The order of the low levels of Li₂⁴⁺ beside two charges −1/2 (line, R = 0.8 bohr)

Two electrons move in the continuum around fixed point charges: Li(1), X(1), Li(2) and X(2) lie on a line in that order, with spacing R, where R = 0.8. In atomic units Ĥ = h₁ + h₂ + 1/r₁₂, with h = −∇²/2 − 3/r_Li(1) + (1/2)/r_X(1) − 3/r_Li(2) + (1/2)/r_X(2). Energies omit the Coulomb energy among the centres, −3·(3/2)/0.8 + (1/4)/1.6 + 9/1.6 − (3/2)/2.4 ≈ −0.469. The point group is C∞v, of whose rotations about the z axis only multiples of 45° are used to sort the states. Levels are numbered 1¹Σ⁺, 2¹Σ⁺, … in each sector. How much of their order can be proved?

Bounds are rounded outwards (lower ones down, upper ones up). Gaps come from the printed numbers.

The states of h below −0.56 are counted by the eigenvalues above 1 of its Birman–Schwinger kernel. Expanding that in 2024 Sturmians, with a bound on the rest, shows that eigenvalue number 32 is at most 0.979, so there are only 31: 11×σ + 6×π + 3×δ + φ. Gaussian orbitals |i⟩ approximate those, and 2×π + 4×σ more allow for correlation. Bounds on their residuals prove h ≥ Σ eᵢ|i⟩⟨i| − 0.56(1 − P), where P projects on all 39. These are the main ones used below, with their radius about the centre of |charge|, their mean inverse distance from each kind of centre (which shows where they sit) and their e:

orbital | √⟨r²⟩ | ⟨1/r_Li(1)⟩ | ⟨1/r_X(1)⟩ | ⟨1/r_Li(2)⟩ | ⟨1/r_X(2)⟩ | e
1σ | 1.01 | 2.56 | 1.29 | 0.99 | 0.53 | −5.642
2σ | 0.932 | 1.10 | 1.19 | 2.61 | 1.04 | −5.071
1π | 1.58 | 0.77 | 0.81 | 0.69 | 0.50 | −2.255
3σ | 1.84 | 0.80 | 0.70 | 0.75 | 0.49 | −1.959
4σ | 2.1 | 0.84 | 0.77 | 0.58 | 0.42 | −1.824
5σ | 2.4 | 0.49 | 0.56 | 0.67 | 0.73 | −1.519

Without repulsion a configuration has its bare energy, the sum of its e. A state with an electron outside P is only known to lie above −5.642 − 0.56 = −6.202, a ceiling on every bound from these orbitals. Bazley's projection restores part of the repulsion: by Cauchy–Schwarz, 1/r₁₂ is at least the operator that is (Q r₁₂ Q)⁻¹ on a set Q of configurations and 0 elsewhere, so that replacement lowers every level. Here Q holds all 1521 products, and the true Ĥ in the same space gives upper bounds (38 s). Each gap is relative to the level's distance below the one-electron ion at −5.639.

level | leading configuration (uncertified) | its bare energy | lower | upper | gap
1¹Σ⁺ | (1σ)² 62% | −5.642 − 5.642 = −11.284 | −10.264 | −10.235 | 0.63%
1³Σ⁺ | 1σ 2σ over 99% | −5.642 − 5.071 = −10.713 | −10.086 | −10.074 | 0.27%
2¹Σ⁺ | 1σ 2σ 59% | −5.642 − 5.071 = −10.713 | −9.388 | −9.236 | 4.2%
3¹Σ⁺ | (2σ)² 84% | −5.071 − 5.071 = −10.142 | −8.715 | −8.561 | 5.3%
1³Π | 1σ 1π 96% | −5.642 − 2.255 = −7.897 | −7.264 | −7.245 | 1.2%
1¹Π | 1σ 1π 93% | −5.642 − 2.255 = −7.897 | −7.211 | −7.178 | 2.1%
2³Σ⁺ | 1σ 3σ 85% | −5.642 − 1.959 = −7.601 | −7.052 | −7.039 | 0.93%
4¹Σ⁺ | 1σ 3σ 74% | −5.642 − 1.959 = −7.601 | −7.002 | −6.972 | 2.3%
3³Σ⁺ | 1σ 4σ 76% | −5.642 − 1.824 = −7.466 | −6.850 | −6.830 | 1.7%
5¹Σ⁺ | 1σ 4σ 55% | −5.642 − 1.824 = −7.466 | −6.812 | −6.785 | 2.4%
2¹Π | 2σ 1π 69% | −5.071 − 2.255 = −7.326 | −6.756 | −6.738 | 1.6%
2³Π | 2σ 1π 77% | −5.071 − 2.255 = −7.326 | −6.748 | −6.731 | 1.6%
4³Σ⁺ | 1σ 5σ 79% | −5.642 − 1.519 = −7.161 | −6.737 | −6.718 | 1.8%

The same calculation puts every other level at −6.697 or above, so exactly 5·1 + 2·2 + 4·3 + 2·6 = 33 states lie lower, counting each level's spin and spatial degeneracy. The proved order is 1¹Σ⁺ < 1³Σ⁺ < 2¹Σ⁺ < 3¹Σ⁺ < 1³Π < 1¹Π < 2³Σ⁺ < 4¹Σ⁺ < 3³Σ⁺ < 5¹Σ⁺ < {2¹Π, 2³Π, 4³Σ⁺}, with chains of overlapping enclosures in braces. Within braces, 2¹Π lies below 4³Σ⁺.

Separate Temple–Lehmann bounds with correlated Gaussians narrow 1¹Σ⁺ to [−10.236990, −10.236864], 1³Σ⁺ to [−10.0755072, −10.0754835] and 1³Π to [−7.24952, −7.24846].

Where one configuration makes up at least half of both a triplet and a singlet of the same symmetry, the best of these enclosures test Hund's rule. The means are those of the pure configuration in each spin:

configuration | levels | ⟨r₁₂⟩ | ⟨1/r₁₂⟩ | singlet − triplet | lower level
1σ 2σ | 1³Σ⁺, 2¹Σ⁺ | 1.69, 1.14 | 0.639, 1.35 | [0.6874835, 0.8395072] | triplet
1σ 1π | 1³Π, 1¹Π | 1.71, 1.59 | 0.689, 0.802 | [0.03746, 0.07152] | triplet
1σ 3σ | 2³Σ⁺, 4¹Σ⁺ | 1.90, 1.87 | 0.618, 0.742 | [0.037, 0.080] | triplet
1σ 4σ | 3³Σ⁺, 5¹Σ⁺ | 1.79, 1.72 | 0.689, 0.821 | [0.018, 0.065] | triplet
2σ 1π | 2³Π, 2¹Π | 1.78, 1.75 | 0.660, 0.715 | [−0.025, 0.010] | undecided